Which solvable potential comes closest to a double Gaussian well?

In the continuum in three dimensions, H = −∇² + V(r) (ħ = 1, mass ½), with V(r) = −50e^(−r²) − 30e^(−4r²). With n radial nodes, bound the level (n = 0, ℓ = 3) by pointwise comparison with solvable potentials. Errors, in brackets, are relative to the binding energy.

Bounds are rounded outwards (lower ones down, upper ones up). Errors and the gap come from the printed numbers.

Let U be V plus the centrifugal term. If U − W ≥ c everywhere, min–max puts each level above c plus W's level, and U − W ≤ c puts it below. Each c is proved in interval arithmetic, for rounded parameters. Only some of the forms tried are listed. On each side the last is the best, leaving aside any that barely improves on a simpler one. Errors are measured from the middle of the node count's interval.

For n = 0, ℓ = 3, U = −50e^(−r²) − 30e^(−4r²) + 12/r², and a validated node count gives −2.424 < E < −2.423.
- The Morse form, W = α²b²(e^(−2α(r − s)) − 2e^(−α(r − s))), has the level −α²(b − n − ½)² if b > n + ½, on the whole line, which only lowers it. With α = 3.1, s = 0.706 and b = 1.06: W = 10.797796[e^(−6.2(r − 0.706)) − 2e^(−3.1(r − 0.706))] and U − W ≥ −0.036, tightest at r ≈ 0.45, 0.95 and ∞. Adding −(3.1·0.56)² ≈ −3.014 gives E ≥ −3.05 (26%).
- The Kratzer form, W = s(s − 1)/r² − b/r, has the level −b²/(2n + 2s)². With s = 5.23 and b = 61.4: W = 22.1229/r² − 61.4/r and U − W ≤ 32.336, tightest at r ≈ 0.49 and 1.0. Adding −(61.4/10.46)² ≈ −34.457 gives E ≤ −2.12 (13%).
- The Eckart form, W = s(s − 1)α²/sinh²(αr) − bα coth(αr), has the level −b²/(2n + 2s)² − α²(n + s)² if b > 2α(n + s)². With α = 0.59, s = 5.61 and b = 76.5: W = 9.00259701/sinh²(0.59r) − 45.135 coth(0.59r) and U − W ≤ 55.219, tightest at r ≈ 0.61 and 1.2. Adding −(76.5/11.22)² − 3.3099² ≈ −57.443 gives E ≤ −2.22 (8.4%).
The gap is 34%. This is how far the two best curves lie from U:
r | 0.48 | 0.69 | 0.97 | 1.3 | 1.8
probability inside r | 2% | 15% | 50% | 83% | 98%
Morse, below | 0.15 | 0.48 | 0.01 | 1.03 | 2.50
Eckart, above | 0.47 | 0.03 | 0.05 | 0.05 | 1.63